Stability against breakup of a negative biexciton with hole masses 5 and 1 and electron masses 5, 5 and 1 in a plane

Five point charges move in a continuous plane, with H = Σ pᵢ²/2mᵢ + Σᵢ<ⱼ qᵢqⱼ/rᵢⱼ and ħ = 1. Particles 1 to 5 have charges +1, −1, −1, +1, −1 and masses 5, 5, 5, 1, 1. E is the bottom of the spectrum, at zero total momentum, with identical particles symmetric in space. Labels such as 12 name groups of particles. Is there a bound state, and by how much?

All bounds are rounded outwards (lower ones down, upper ones up). Percentages come from the printed numbers and, except the first trial function's, are rounded down.

By the HVZ theorem the continuum starts at the lowest breakup into two fragments. A trial energy proves binding only against lower bounds on those. A fragment with no attraction counts as 0, and a pair with attraction −g/r and ν = 1/mᵢ + 1/mⱼ has −2g²/ν. Triples are bounded below by a verified local energy (Barta) or by their pairs, and quadruples by a splitting into triples. Upper bounds come from Gaussians or from their own breakups. Rounded outwards:
12, 13: g = 1, ν = 0.4, energy −5
15: g = 1, ν = 1.2, energy [−1.6667, −1.6666]
24, 34: g = 1, ν = 1.2, energy [−1.6667, −1.6666]
45: g = 1, ν = 2, energy −1
123: [−5.6523, −5.6079], at least 12% below its pair 12
124, 134: [−5.0075, −5.0000], not shown to be below its pair 12
125, 135: [−5.0075, −5.0000], not shown to be below its pair 12
145: [−1.6883, −1.6782], at least 0.68% below its pair 15
234: [−1.9795, −1.9627], at least 17% below its pair 24
245, 345: [−1.6883, −1.6782], at least 0.68% below its pair 24
1234: [−8.3544, −7.3542]
1235: [−5.9667, −5.6079]
1245, 1345: [−6.3152, −6.0037]
2345: [−2.2430, −1.9627]

The breakups, up to symmetry, are:
fragments | their charges | energy
1234 + 5 | 0, −1 | [−8.3544, −7.3542]
245 + 13 | −1, 0 | [−6.6883, −6.6782]
125 + 34 | −1, 0 | [−6.6742, −6.6666]
123 + 45 | −1, 0 | [−6.6523, −6.6079]
1245 + 3 | 0, −1 | [−6.3152, −6.0037]
1235 + 4 | −2, +1 | [−5.9667, −5.6079]
124 + 35 | +1, −2 | [−5.0075, −5.0000]
234 + 15 | −1, 0 | [−3.6462, −3.6293]
2345 + 1 | −2, +1 | [−2.2430, −1.9627]
145 + 23 | +1, −2 | [−1.6883, −1.6782]
235 + 14 | −3, +2 | 0
The lowest is 1234 + 5.

A first trial function is exp(−Σ aᵢⱼrᵢⱼ²), with a₁₂ = a₁₃ = 4.2, a₁₅ = 0.0073, a₂₄ = a₃₄ = 0.48, a₄₅ = 0.0026 and the rest zero. Its kinetic energy is Σaν ≈ (2 × 4.2 × 0.4 + 0.0073 × 1.2 + 2 × 0.48 × 1.2 + 0.0026 × 2) ≈ 4.53. Each ⟨1/r⟩ is √(2π/Ω), where Ω is the pair's resistance in a network of conductances aᵢⱼ: Ω₁₂ = Ω₁₃ = 0.2259, Ω₁₄ = 1.158, Ω₁₅ = 101.1, Ω₂₃ = 0.4274, Ω₂₄ = Ω₃₄ = 1.146, Ω₂₅ = Ω₃₅ = 101.3, Ω₄₅ = 101.6. The potential energy is −2 × 5.274 + 2.329 − 0.2493 + 3.834 − 2 × 2.342 + 2 × 0.2490 − 0.2487 ≈ −9.07. The total, about −4.54, is 46% short of −8.3544.

Sums of such Gaussians, symmetrized and with every aᵢⱼ locally optimized as a random search adds terms, under a growing cap on their widths, give in ball arithmetic the upper bounds U. Margins are relative, and rounded down.
Gaussians | U | margin below −8.3544 | below −7.3542 (no proof) | seconds
1 | −5.56 | −33.5% | −24.4% | 0.08
4 | −6.88 | −17.7% | −6.45% | 0.4
12 | −7.26 | −13.1% | −1.29% | 1.1
35 | −7.3443 | −12.1% | −0.135% | 2.4
100 | −7.3673 | −11.9% | 0.178% | 5.8
300 | −7.3746 | −11.8% | 0.277% | 29

The best U is 0.020 below the fragments' own upper bound, but two upper bounds prove nothing. Binding stays unproved until 1234 + 5 can be shown to lie above −7.3746. A separate splitting of H into triples gives E ≥ −9.654, so the binding energy is at most 2.30.

In the last trial state (⟨1/r⟩ is rounded so as to raise the energy, and ⟨r⟩ is uncertified):
pairs | qᵢqⱼ | ⟨1/r⟩ | ⟨r⟩ | ⟨r⟩ of the pair alone
12, 13 | −1 | 7.1499 | 0.326 | 0.200
14 | +1 | 2.2929 | 0.724 | –
15 | −1 | 0.57567 | 3.48 | 0.600
23 | +1 | 3.1381 | 0.488 | –
24, 34 | −1 | 2.8510 | 0.676 | 0.600
25, 35 | +1 | 0.54144 | 3.49 | –
45 | −1 | 0.68537 | 3.45 | 1.00